Weighted clusters for the spin-1/2 Heisenberg model on a bond-depleted triangular lattice, J = (1, 1, 1)

Spins 1/2 sit on an infinite triangular lattice with 4/9 of its bonds removed. Its 2D cell has three sites (A, B1, B2), and B1(1,0) is B1 shifted by (1,0) cells. Each cell's five bonds form three symmetry classes:
class 1, J₁ = 1: A–B1, A–B2 (making three-site paths)
class 2, J₂ = 1: A–B1(1,0), A–B2(0,−1) (making three-site paths)
class 3, J₃ = 1: B1–B2 (making dimers)
H = Σ J Sᵢ·Sⱼ counts each bond once, with ħ = 1. Bound the ground-state energy per site, e.

Bounds are rounded outwards (lower ones down, upper ones up). Unless stated otherwise, gaps and percentages come from the printed numbers.

Let c₁, c₂, c₃ be the means of ⟨S·S⟩ over each class. Then e = (2/3)c₁ + (2/3)c₂ + (1/3)c₃. Adding angular momenta shows 2c₂ ≥ −1 on a two-arm star (A, B1(1,0), B2(0,−1)) and 2c₁ + c₃ ≥ −3/4 on a triangle (A, B1, B2). Multiplying by 1/3 and 1/3 and summing gives e ≥ −0.5834.

Any state bounds e from above. These repeat a unit along the given cell vectors, perhaps with commuting or disjoint gates on top, so that interval arithmetic can evaluate them on the infinite lattice.
optimized unit | repeated by | e ≤
21 unentangled spins | (2,−1) (1,3) | −0.2824
21 spins with 35 commuting gates exp(−iθSᶻSᶻ), one a bond, in local axes | (2,−1) (1,3) | −0.4274
one 12-site cluster | (2,0) (0,2) | −0.4175
one 12-site cluster joined by three 4-site gates | (2,0) (0,2) | −0.4554

For Anderson's cluster bound, spread one cell's total couplings, 2 for c₁, 2 for c₂ and 1 for c₃, over the matching terms in a cluster, to make an operator W. Averaged over its symmetry copies, ⟨W⟩ = 3e in the ground state, so e ≥ λ/3 for its lowest eigenvalue λ. The weights can be tuned, and other terms added with weights that cancel over equivalent places, since neither changes that average. These are six of 48 clusters tried with tuned weights, each the best trade-off of bound and simplicity in its size range, except V, picked as a weaker contrast:
I, B1 with its three neighbours and two further sites: B1, B2, A, A(−1,0), B2(0,−1), B1(1,0)
II, a class-1 bond with its four neighbours and two further sites: A, B1, B2, B2(0,−1), A(−1,0), B1(1,0), A(0,−1), B1(0,−1)
III, a class-3 bond with its three neighbours and six further sites: B1, B2, A, A(−1,0), A(0,1), B1(0,1), B2(−1,0), B1(−1,0), B2(0,1), B1(1,1), B2(−1,−1)
IV, a triangle with its four neighbours and six further sites: A, B1, B2, B1(1,0), B2(0,−1), A(−1,0), A(0,1), B1(0,1), B2(−1,0), B1(−1,0), B2(0,1), B1(1,1), B2(−1,−1)
V, A with its four neighbours and eight further sites: A, B1, B2, B1(1,0), B2(0,−1), A(1,0), A(0,−1), B1(0,−1), B2(1,0), A(−1,0), A(0,1), B1(0,1), B2(−1,0)
VI, a class-3 bond with its three neighbours and nine further sites: B1, B2, A, A(−1,0), A(0,1), B1(0,1), B2(−1,0), A(−1,1), B1(−1,0), B2(0,1), B1(1,1), B2(−1,−1), B1(−1,−1), B2(1,1)

The table has certified lower bounds on e, with the number of free weights in brackets. The gap is from a row's best bound to the best trial state's energy, relative to that energy's magnitude, 0.4554.
cluster | sites | bonds by class | equal weights | tuned weights | added pair terms | added four-site terms | gap | seconds
I | 6 | 2+3+1 | −0.5419 | −0.5344 (3) | −0.5328 (5) | −0.5324 (11) | 17% | 0.1
II | 8 | 4+3+2 | −0.5679 | −0.5235 (6) | −0.5226 (11) | −0.5214 (21) | 14% | 0.2
III | 11 | 6+4+3 | −0.5714 | −0.5053 (4) | −0.5013 (9) | −0.5010 (18) | 10% | 0.6
IV | 13 | 6+6+3 | −0.5582 | −0.5023 (5) | −0.4979 (15) | not run | 9.3% | 2
V | 13 | 8+4+3 | −0.5987 | −0.5071 (5) | −0.5043 (14) | not run | 11% | 2
VI | 14 | 6+6+5 | −0.5617 | −0.4994 (6) | −0.4935 (19) | not run | 8.4% | 4
On VI, tuned weights close 59% of the gap from −0.5617 and added pair terms 5.6%. The 11 sites of III beat the 13 of V by 0.0033.

Number the sites of VI from 1 to 14. Each row's terms share its weight evenly.
for | terms | equal weight | mean in a ground state of that W | tuned weight
c₁ | 1–3, 2–3 | 2/3 | −0.416 | 0.73
c₁ | 4–7, 5–6 | 2/3 | 0.021 | 0.72
c₁ | 4–9, 5–10 | 2/3 | −0.339 | 0.55
c₂ | 1–4, 2–5 | 2/3 | −0.438 | 1.09
c₂ | 4–12, 5–11 | 2/3 | −0.334 | 0.65
c₂ | 6–8, 7–8 | 2/3 | −0.484 | 0.26
c₃ | 1–2 | 0.2 | 0.125 | 0.59
c₃ | 6–10, 7–9 | 0.4 | −0.338 | 0.35
c₃ | 11–14, 12–13 | 0.4 | −0.620 | 0.06
Equal weights let c₁ be −0.416 on 1–3 but 0.021 on the equivalent 4–7. Tuning gives these two terms the weights 0.37 and 0.36, and both means become −0.133 in a mixture of the tuned W's lowest states. For total Sᶻ = 0, 1, 2, 3, 4, W's lowest levels are −1.4980, −1.4937, −1.4791, −1.3985, −1.2452, and no other sector goes below the least of them. With these rounded weights, interval Cholesky factorization proves W ≥ −1.4981, so e ≥ −0.4994.

That optimum still tells apart operators that the lattice makes equivalent. Added terms equalize the sets (a), (b) and (c) in turn, each the best of up to four tried, using four of the 13 further free weights.
set | added terms | mean just before its turn | weight
(a) | S·S on 1–12, 2–11 | 0.207 | 0.4
(a) | S·S on 6–7 | 0.160 | −0.4
(b) | S·S on 1–11, 2–12 | −0.166 | 0.06
(b) | S·S on 1–13, 2–14 | −0.160 | 0.09
(b) | S·S on 6–9, 7–10 | −0.232 | −0.15
(c) | S·S on 1–6, 2–7 | −0.020 | 0.08
(c) | S·S on 9–13, 10–14 | −0.213 | −0.08
The nine earlier weights are now 0.63, 0.77, 0.6, 1.13, 0.72, 0.15, 0.53, 0.41, 0.06. With this rounding, W ≥ −1.4841, so e ≥ −0.4947, a gain of 0.0047. With unrounded weights, the three steps bring 37%, 22% and 41% of the gain. The table's −0.4935 comes from a separate certificate, with all 19 free weights tuned to seven decimals.

The best lower bound is the table's entry for VI with added pair terms, whose certificate isn't printed. So −0.4935 ≤ e ≤ −0.4554, which is 0.1730 to 0.2111 below the unentangled state's −0.2824. Diagonalizing 18 sites with periods (2,0) (2,−3) gives an uncertified −0.4793.
uncertified mean | optimum of cluster VI | best trial state | difference × coefficient in e
c₁ | −0.1260 | −0.0827 | 0.0289
c₂ | −0.4293 | −0.4143 | 0.0100
c₃ | −0.3698 | −0.3722 | −0.0008
The last column adds up to 0.0381, which is cluster VI's gap.

Retuning cluster IV, without added terms, at other values of J₃ gives these bounds, beside its uncertified means:
J₃ | e ≥ | c₁ | c₂ | c₃
0.25 | −0.4686 | −0.36 | −0.37 | 0.21
0.5 | −0.4519 | −0.35 | −0.38 | 0.19
0.75 | −0.4705 | −0.13 | −0.44 | −0.35
1.25 | −0.5375 | −0.09 | −0.44 | −0.44
1.5 | −0.5754 | −0.08 | −0.43 | −0.47
2 | −0.6596 | −0.06 | −0.40 | −0.54
Used as a trial state at another J₃, the original ground state has energy e + ((1/3)c₃)(J₃ − 1), which can't be below that row's bound. Since e ≤ −0.4554, J₃ = 2 gives c₃ ≥ (−0.6596 + 0.4554)/(1/3) ≥ −0.613 and J₃ = 0.5 gives c₃ ≤ (−0.4519 + 0.4554)/(−1/6) ≤ −0.021.